Does a stack of four dielectric layers reflect at every angle up to 90°?

An infinite stack of period 1 has thicknesses d = 0.4, 0.1, 0.4 and 0.1 and permittivities ε = 2, 12.5, 5 and 10. Let ν be the period over the vacuum wavelength, and λ = (2πν)². Light that has angle θ in vacuum obeys −(p u′)′ = λ w u, with p = 1 and w = ε − sin²θ for TE waves, or p = 1/ε and w = 1 − sin²θ/ε for TM waves. The first gap runs from ν₁ to ν₂. Is any frequency in it for both polarizations and all θ ≤ 90°?

Bounds are rounded outwards (lower ones down, upper ones up). Percentages come from the printed numbers.

As θ grows w falls, so by min–max every edge rises, and only ν₂ at 0° and ν₁ at 90° matter. At 0° the two polarizations have the same bands, so start there with TE. The edges are the two lowest antiperiodic eigenvalues λⱼ = 1/xⱼ, and by Hadamard's theorem the period's transfer matrix has (2 + tr T)/4 = Π(1 − λxⱼ). A layer with r = d/p, m = wd and φ² = λrm multiplies (u, pu′) by [[cos φ, r sin φ/φ], [−λm sin φ/φ, cos φ]]. The running product T is a power series with exact rational coefficients, shown here cut short and rounded:

through layer | r | m | T₁₁ | T₁₂ | T₂₁ | T₂₂
1 | 0.4 | 0.8 | 1 − 0.16λ + 0.0042667λ² | 0.4 − 0.021333λ | −0.8λ + 0.042667λ² | 1 − 0.16λ + 0.0042667λ²
2 | 0.1 | 1.25 | 1 − 0.3025λ + 0.020851λ² | 0.5 − 0.064417λ | −2.05λ + 0.31871λ² | 1 − 0.7225λ + 0.052001λ²
3 | 0.4 | 2 | 1 − 1.5225λ + 0.40533λ² | 0.9 − 0.60675λ | −4.05λ + 2.0104λ² | 1 − 2.1225λ + 0.62983λ²
4 | 0.1 | 1 | 1 − 1.9775λ + 0.68966λ² | 1 − 0.86567λ | −5.05λ + 3.7520λ² | 1 − 3.0725λ + 1.3581λ²

The full, unrounded product has
(2 + tr T)/4 ≈ 1 − 1.2625 λ + 0.511947 λ² − 0.0794150 λ³ + 0.00649936 λ⁴ − 0.000329051 λ⁵ + …

The xⱼ are the Green's operator's eigenvalues, all positive, and Newton's identities give its traces sₙ = Σ xⱼⁿ:
s₁ = Σr Σm/4 = 1×5.05/4 = 1.2625
s₂ ≈ 1.2625 s₁ − 0.511947 × 2 ≈ 0.570012
s₃ ≈ 1.2625 s₂ − 0.511947 s₁ + 0.0794150 × 3 ≈ 0.311552
s₄ ≈ 1.2625 s₃ − 0.511947 s₂ + 0.0794150 s₁ − 0.00649936 × 4 ≈ 0.175782
s₅ ≈ 1.2625 s₄ − 0.511947 s₃ + 0.0794150 s₂ − 0.00649936 s₁ + 0.000329051 × 5 ≈ 0.101134

Since x₁ ≤ s₁, ν₁ ≥ 0.141 (Lyapunov, Krein). The ratio sₙ/sₙ₋₁ bounds x₁ from below, being a weighted mean of the xⱼ. Likewise the roots of (s₃ − xs₂)(s₅ − xs₄) = (s₄ − xs₃)² are Ritz values, and bound x₁ and x₂ from below. From these s₂ to s₅, x² − 0.91994x + 0.19443 ≈ 0, so x₁ ≥ 0.59089 and x₂ ≥ 0.329. Each leaves less of s₅ for the other: x₁⁵ + x₂⁵ ≤ s₅, with x₂ ≤ x₁, gives x₁ ≤ 0.62749 and x₂ ≤ 0.493. The exact traces confirm all four. Without rounding, in terms of ν = 1/(2π√x), and ending at other traces, against a true gap of about 0.037582 (uncertified, from the roots of 2 + tr T):

last trace | ν₁ | ν₂ | share of the gap proved
1 | ≥ 0.141 | ≥ 0.200 | none
2 | [0.183, 0.237] | ≥ 0.217 | none
3 | [0.193, 0.216] | ≥ 0.218 | 5.32%
4 | [0.197, 0.212] | [0.221, 0.561] | 23.9%
5 | [0.2009, 0.2071] | [0.226, 0.278] | 50.3%
6 | [0.20315, 0.20407] | [0.2369, 0.2451] | 87.4%
7 | [0.203506, 0.203593] | [0.2405, 0.2416] | 98.2%
8 | [0.2035394, 0.2035474] | [0.24104, 0.24119] | 99.8%
9 | [0.2035425, 0.2035433] | [0.241114, 0.241133] | 99.97%

For TM at 90°:

through layer | r | m | T₁₁ | T₁₂ | T₂₁ | T₂₂
1 | 0.8 | 0.2 | 1 − 0.08λ + 0.0010667λ² | 0.8 − 0.021333λ | −0.2λ + 0.0053333λ² | 1 − 0.08λ + 0.0010667λ²
2 | 1.25 | 0.092 | 1 − 0.3875λ + 0.017676λ² | 2.05 − 0.19129λ | −0.292λ + 0.025957λ² | 1 − 0.2111λ + 0.0095910λ²
3 | 2 | 0.32 | 1 − 1.2915λ + 0.27295λ² | 4.05 − 1.4828λ | −0.612λ + 0.27753λ² | 1 − 1.1871λ + 0.22540λ²
4 | 1 | 0.09 | 1 − 1.9485λ + 0.61811λ² | 5.05 − 2.8672λ | −0.702λ + 0.422655λ² | 1 − 1.5966λ + 0.41808λ²

The full, unrounded product has
(2 + tr T)/4 ≈ 1 − 0.886275 λ + 0.25904738 λ² − 0.029636623 λ³ + 0.0018001764 λ⁴ − 6.7803932×10⁻⁵ λ⁵ + …

s₁ = Σr Σm/4 = 5.05×0.702/4 = 0.886275
s₂ ≈ 0.886275 s₁ − 0.25904738 × 2 ≈ 0.26738862
s₃ ≈ 0.886275 s₂ − 0.25904738 s₁ + 0.029636623 × 3 ≈ 0.096302501
s₄ ≈ 0.886275 s₃ − 0.25904738 s₂ + 0.029636623 s₁ − 0.0018001764 × 4 ≈ 0.035149670
s₅ ≈ 0.886275 s₄ − 0.25904738 s₃ + 0.029636623 s₂ − 0.0018001764 s₁ + 6.7803932×10⁻⁵ × 5 ≈ 0.012873427

From these s₂ to s₅, x² − 0.4596764x + 0.03410135 ≈ 0, so x₁ ≥ 0.36667 and x₂ ≥ 0.0930. Then x₁ ≤ 0.41869 and x₂ ≤ 0.363. The exact traces confirm all four. Without rounding, in terms of ν = 1/(2π√x), and ending at other traces, against a true gap of about 0.0131557:

last trace | ν₁ | ν₂ | share of the gap proved
1 | ≥ 0.169 | ≥ 0.239 | none
2 | [0.221, 0.290] | ≥ 0.263 | none
3 | [0.235, 0.266] | ≥ 0.263 | none
4 | [0.241, 0.264] | [0.264, 1.015] | none
5 | [0.245, 0.263] | [0.264, 0.522] | 7.60%
6 | [0.250, 0.262] | [0.265, 0.314] | 22.8%
7 | [0.2562, 0.2594] | [0.2683, 0.2753] | 67.7%
8 | [0.25772, 0.25813] | [0.27061, 0.27153] | 94.9%
9 | [0.257896, 0.257941] | [0.27101, 0.27113] | 99.3%

So ν₁ at 90° lies in [0.257896, 0.257941] for TM, and nine traces likewise put it in [0.22264, 0.22265] for TE, against [0.241114, 0.241133] for ν₂ at 0°. Hence the first gaps share no frequency, though those of TE alone do.